Order of two Bloch levels at X in a simple cubic lattice with space group P4̄3m

A particle in the infinite continuum has H = −∇² + V, with

V = −0.4 C₁ + 0.8 C₂
C₁ = cos x + cos y + cos z
C₂ = sin x sin y sin z

Lengths are in units of a/2π and energies of (2πħ/a)²/2m, for a cube of side a. Reciprocal vectors G = (h, j, l) have integer entries, and |G|² = h² + j² + l².

At Bloch vector k = (1/2, 0, 0), sector A is even under (x, y, z) → (x, −z, −y) and (−x, −z, y). Sector B is even under (x, −z, −y), and odd under (−x, −y, z). Bound their lowest levels, E_A and E_B, and Δ = E_B − E_A.

Bounds are rounded outwards (lower ones down, upper ones up). Percentages and bounds on Δ come from the printed numbers.

Term by term V ≥ −(0.4×3 + 0.8×1) = −2, and subdividing the cell proves V ≥ v = −1.21.

Sector A has symmetrized waves of kinetic energy 0.25, 1.25, 2.25, …, of which ten are needed.

function | kinetic energy t | mean square
f₁ = cos(x/2) | 0.25 | 1/2
f₂ = cos(x/2) cos y + cos(x/2) cos z | 1.25 | 1/2
f₃ = cos(3x/2) | 2.25 | 1/2
f₄ = cos(x/2) cos y cos z | 2.25 | 1/8
f₅ = sin(x/2) sin y sin z | 2.25 | 1/8
f₆ = cos(3x/2) cos y + cos(3x/2) cos z | 3.25 | 1/2
f₇ = sin(3x/2) sin y sin z | 4.25 | 1/8
f₈ = cos(x/2) cos 2y + cos(x/2) cos 2z | 4.25 | 1/2
f₉ = sin(x/2) sin 2y sin z + sin(x/2) sin y sin 2z | 5.25 | 1/4
f₁₀ = sin(3x/2) sin 2y sin z + sin(3x/2) sin y sin 2z | 7.25 | 1/4

C₁f₁ = (1/2) f₁ + f₂ + (1/2) f₃
C₂f₁ = (1/2) f₅ + (1/2) f₇
Vf₁ = −0.2 f₁ − 0.4 f₂ − 0.2 f₃ + 0.4 f₅ + 0.4 f₇
C₁f₂ = f₁ + (1/2) f₂ + 2 f₄ + (1/2) f₆ + (1/2) f₈
C₂f₂ = (1/4) f₉ + (1/4) f₁₀
Vf₂ = −0.4 f₁ − 0.2 f₂ − 0.8 f₄ − 0.2 f₆ − 0.2 f₈ + 0.2 f₉ + 0.2 f₁₀

So f₁ has energy θ = 0.25 − 0.2 = 0.05, and squared couplings (after normalization) w₂ = 0.4² = 0.16, w₃ = 0.2² = 0.04, w₅ = 0.4²/4 = 0.04 and w₇ = 0.4²/4 = 0.04. Orthogonal to f₁ and f₂, H ≥ t + v ≥ 2.25 − 1.21 = 1.04. So E = −0.18 is a lower bound if the Schur complement of H − E on f₁ and f₂ is nonnegative. Each other function lowers that by at most the product of its couplings over t + v − E, which leaves 1/2 × [[a, b], [b, c]], with
a = 0.23 − 0.08/1.22 − 0.04/3.22 ≥ 0.152
c = 1.23 − 0.16/1.22 − 0.04/2.22 − 0.04/3.22 − 0.02/4.22 − 0.02/6.22 ≥ 1.0604
b = −0.4
As a > 0 and ac ≥ b², E_A ≥ −0.18. From above, f₁ + u f₂ has energy (0.05 − 0.8 u + 1.05 u²)/(1 + u²), and u = 0.35 gives E_A ≤ −0.090.

Sector B starts at t = 0.25, 1.25, 2.25, …, of which ten are needed.

function | t | mean square
g₁ = sin(x/2) | 0.25 | 1/2
g₂ = sin(x/2) cos y + sin(x/2) cos z | 1.25 | 1/2
g₃ = sin(3x/2) | 2.25 | 1/2
g₄ = cos(x/2) sin y sin z | 2.25 | 1/8
g₅ = sin(x/2) cos y cos z | 2.25 | 1/8
g₆ = sin(3x/2) cos y + sin(3x/2) cos z | 3.25 | 1/2
g₇ = cos(3x/2) sin y sin z | 4.25 | 1/8
g₈ = sin(x/2) cos 2y + sin(x/2) cos 2z | 4.25 | 1/2
g₉ = cos(x/2) sin 2y sin z + cos(x/2) sin y sin 2z | 5.25 | 1/4
g₁₀ = cos(3x/2) sin 2y sin z + cos(3x/2) sin y sin 2z | 7.25 | 1/4

C₁g₁ = −(1/2) g₁ + g₂ + (1/2) g₃
C₂g₁ = (1/2) g₄ − (1/2) g₇
Vg₁ = 0.2 g₁ − 0.4 g₂ − 0.2 g₃ + 0.4 g₄ − 0.4 g₇
C₁g₂ = g₁ − (1/2) g₂ + 2 g₅ + (1/2) g₆ + (1/2) g₈
C₂g₂ = (1/4) g₉ − (1/4) g₁₀
Vg₂ = −0.4 g₁ + 0.2 g₂ − 0.8 g₅ − 0.2 g₆ − 0.2 g₈ + 0.2 g₉ − 0.2 g₁₀

Here θ = 0.25 + 0.2 = 0.45, and w₂ = 0.4² = 0.16, w₃ = 0.2² = 0.04, w₄ = 0.4²/4 = 0.04 and w₇ = 0.4²/4 = 0.04. Keeping g₁ and g₂, with E = 0.186 below 2.25 − 1.21:
a = 0.264 − 0.08/0.854 − 0.04/2.854 ≥ 0.1563
c = 1.264 − 0.16/0.854 − 0.04/1.854 − 0.04/2.854 − 0.02/3.854 − 0.02/5.854 ≥ 1.0324
b = −0.4
As a > 0 and ac ≥ b², E_B ≥ 0.186. From above, g₁ + u g₂ has energy (0.45 − 0.8 u + 1.45 u²)/(1 + u²), and u = 0.35 gives E_B ≤ 0.310.

So far 0.276 ≤ Δ ≤ 0.49, which already puts A lower. Now let P project on a sector's n functions of least kinetic energy, listed above or not. Ritz's upper bound ignores the rest. Schur's lower bound keeps the couplings to them, but lowers V to −1.21 among them. Aronszajn's lowers W = V + 1.21 ≥ 0 to WP(PWP)⁻¹PW, and also bounds the second level, which Temple's inequality needs.

sector | n | Ritz (upper) | Schur | Aronszajn | Temple | (upper − best lower)/splitting | time
A | 1 | 0.05 | −0.39 | −0.31 | −0.71 | 93% | 5 ms
A | 5 | −0.125 | −0.145 | −0.144 | −0.180 | 4.9% | 9 ms
A | 11 | −0.13859 | −0.13950 | −0.13946 | −0.14350 | 0.23% | 11 ms
A | 26 | −0.1393406 | −0.1393493 | −0.1393491 | −0.1394251 | 0.0022% | 15 ms
A | 64 | −0.13934837 | −0.13934838 | −0.13934838 | −0.13934845 | 2.6×10⁻⁶% | 31 ms
B | 1 | 0.45 | −0.23 | −0.14 | −1.84 | 153% | 5 ms
B | 5 | 0.260 | 0.239 | 0.240 | 0.213 | 5.2% | 5 ms
B | 11 | 0.24666 | 0.24580 | 0.24582 | 0.24220 | 0.22% | 6 ms
B | 26 | 0.245952 | 0.245940 | 0.245940 | 0.245848 | 0.0031% | 6 ms
B | 64 | 0.24594148 | 0.24594147 | 0.24594147 | 0.24594140 | 2.6×10⁻⁶% | 14 ms

Hence 0.38528984 ≤ Δ ≤ 0.38528986, and A is lower. Among all the levels at this k (uncertified), E_A is band 1 and E_B is band 2.

First-order perturbation theory gives Δ = 0.4. Second order gives 0.05 − 0.16/1 − 0.08/2 − 0.04/4 ≈ −0.1600 for A, which is provably too low, by about 5.4% of |Δ|. For B it gives 0.45 − 0.16/1 − 0.08/2 − 0.04/4 ≈ 0.2400, which is provably too low, by about 1.5% of |Δ|.

Against E_B ≈ 0.245941, at n = 11 the Ritz value, 0.246659, is 0.000718 too high and the Schur bound, 0.245809, is 0.000132 too low. The omitted part of the state has mean kinetic energy 7.5 and mean potential −0.1 (uncertified), where the bound assumes −1.21. Giving every omitted function the least of their kinetic energies, 6.25, makes the Schur bound 0.245581, which multiplies its error by 2.7. Using the floor −2 instead makes the Schur bound 0.245679, which multiplies its error by 2.0.